Bounds from concavity in the Hubbard model on a chain with triangles, four-rings and four sites per cell at n = 1

Spin-½ electrons move on an infinite one-dimensional lattice with sites A, B, C and D in each cell. Each cell's bonds, with the far end's cell offset in brackets, are of five types:
  α: A–C
  β: B–C, C–D
  γ: B–D
  δ: A–D(1), B–A(1)
  ζ: C–C(1)
Coordination numbers are 3 for A, B and D, and 5 for C.

  H = −Σ_bonds t T_ij + Σ_sites U d_i,

with T_ij = Σ_σ (c†_iσ c_jσ + h.c.), n_i = n_i↑ + n_i↓ and d_i = n_i↑ n_i↓. Here t = 1 and U = 4. There is n = 1 electron per site, and e is the ground-state energy per site. What do energy bounds at other values of U prove about w = ⟨∂H/∂U⟩ per site, in any ground state at U = 4?

Bounds on e and w are rounded outwards (lower ones down, upper ones up). Gaps come from the printed numbers.

Here w = 0.25⟨d_i on A⟩ + 0.5⟨d_i on B and D⟩ + 0.25⟨d_i on C⟩, averaged over equivalent terms. The ground state at U = 4 is a trial state at any other U, so e(U) ≤ e(4) + (U − 4)w. A lower bound at a larger U therefore limits w from below, and one at a smaller U from above.

Lower bounds come from Anderson's argument. In a symmetry-averaged state equivalent terms have equal means, so one cell of H − μ Σ n_i has the same mean as any cluster operator h with the same total coefficient for each type of term. That mean is at least the lowest level of h over all particle numbers, or the sum of these if several clusters share h. The equivalent sites are B ~ D. The coefficients are optimized on the sites A0 C0 C1 D1 (I) and A0 B1 C1 D1 (II), and then on A0 C0 A1 B1 C1 D1 A2 C2, there with T_ij and S_i·S_j allowed on further pairs (S_i the spin at i), in 7 s a point. Sites are named by position, so B1 is site B of cell 1. Upper bounds are from matrix-product states of bond dimension up to 56. The gap between the two is given relative to the energy that the upper bound gains over uncorrelated sites, filled at random so as to minimize just the on-site terms. These have energy 0.

At U = 4, with sites numbered from 1 as listed, the coefficients on four sites, at μ = 2.2, round to
  h on I = −T_12 − 0.9 T_34 − T_14 − T_23 + 2.8 d_1 + 0.47 d_4 + 1.2 d_2 + 2.5 d_3 − 1.67 n_1 − 0.3 n_4 − 0.58 n_2 − 1.24 n_3.
  h on II = −0.29 T_23 − 0.81 T_34 − T_24 − T_14 + 1.2 d_1 + 1.02 d_2 + 6.51 d_4 + 0.3 d_3 − 0.53 n_1 − 0.79 n_2 − 3.31 n_4 − 0.38 n_3.
With 0, 1, 2, … electrons the lowest levels are about 0.00, −2.99, −5.58, −6.35, −6.661, −6.42, −5.84, −3.41, −0.61 on I; 0.00, −4.11, −6.10, −6.65, −6.785, −6.770, −6.43, −4.90, −0.99 on II. The proved minima give e ≥ [−6.6613 − 6.7853 + 2.2 × 4]/4 ≥ −1.162.

At U = 8, the coefficients on four sites, at μ = 4.11, round to
  h on I = −T_12 − 0.76 T_34 − 0.93 T_14 − T_23 + 6.07 d_1 + 1.75 d_4 + 3.2 d_2 + 4.18 d_3 − 3.18 n_1 − 0.86 n_4 − 1.53 n_2 − 2.01 n_3.
  h on II = −0.31 T_23 − 0.93 T_34 − T_24 − 1.07 T_14 + 1.93 d_1 + 1.89 d_2 + 12.36 d_4 + 0.62 d_3 − 0.93 n_1 − 1.17 n_2 − 6.19 n_4 − 0.57 n_3.
The levels are about 0.00, −4.09, −7.28, −8.67, −9.509, −8.62, −7.19, −3.94, 0.04 on I; 0.00, −6.73, −8.87, −9.75, −10.083, −9.98, −9.24, −7.58, −0.92 on II. The proved minima give e ≥ [−9.5093 − 10.0835 + 4.11 × 4]/4 ≥ −0.789. A separate certificate, not shown, has less rounded coefficients, and its own minima over all particle numbers give −0.788.

The table's other lower bounds, including all those on 8 sites, come from separate certificates that are not shown. Unless stated otherwise, what follows uses the better lower bound in each row.
U | lower bound, 4 sites | lower bound, 8 sites | upper bound | gap
0 | −1.837 | −1.725 | – | –
1 | −1.625 | −1.488 | – | –
2 | −1.448 | −1.278 | −1.071 | 19%
3 | −1.295 | −1.094 | – | –
4 | −1.162 | −0.936 | −0.726 | 29%
6 | −0.948 | −0.705 | – | –
8 | −0.788 | −0.563 | −0.427 | 32%
12 | −0.575 | −0.396 | – | –
16 | −0.446 | −0.303 | – | –

The chords from U = 4 are:
  to 0: w ≤ (−0.726 + 1.725)/4 ≤ 0.250
  to 1: w ≤ (−0.726 + 1.488)/3 ≤ 0.254
  to 2: w ≤ (−0.726 + 1.278)/2 ≤ 0.276
  to 3: w ≤ (−0.726 + 1.094) ≤ 0.368
  to 6: w ≥ (−0.705 + 0.726)/2 ≥ 0.010
  to 8: w ≥ (−0.563 + 0.726)/4 ≥ 0.040
  to 12: w ≥ (−0.396 + 0.726)/8 ≥ 0.041
  to 16: w ≥ (−0.303 + 0.726)/12 ≥ 0.035
So 0.041 ≤ w ≤ 0.250, from U = 12 and 0. The trial state has 0.126 (uncertified). With four sites the range is 0.023 to 0.278. The short chord to 6 is not the best, and over so small a step the gap 0.21 amounts to 0.11 in w.

At U = 2 the best chords go to 6 and 0: w ≥ (−0.705 + 1.071)/4 ≥ 0.091 and w ≤ (−1.071 + 1.725)/2 ≤ 0.327, against 0.204 in the trial state.
At U = 8 the best chords go to 16 and 4: w ≥ (−0.303 + 0.427)/8 ≥ 0.015 and w ≤ (−0.427 + 0.936)/4 ≤ 0.128, against 0.045 in the trial state.
These two ranges overlap, so they do not prove that w changes at all. Concavity also fills in the table: e(5) is at least the average of −0.936 and −0.705, so at least −0.821, and at most −0.726 + 1 × (0.250) ≤ −0.476.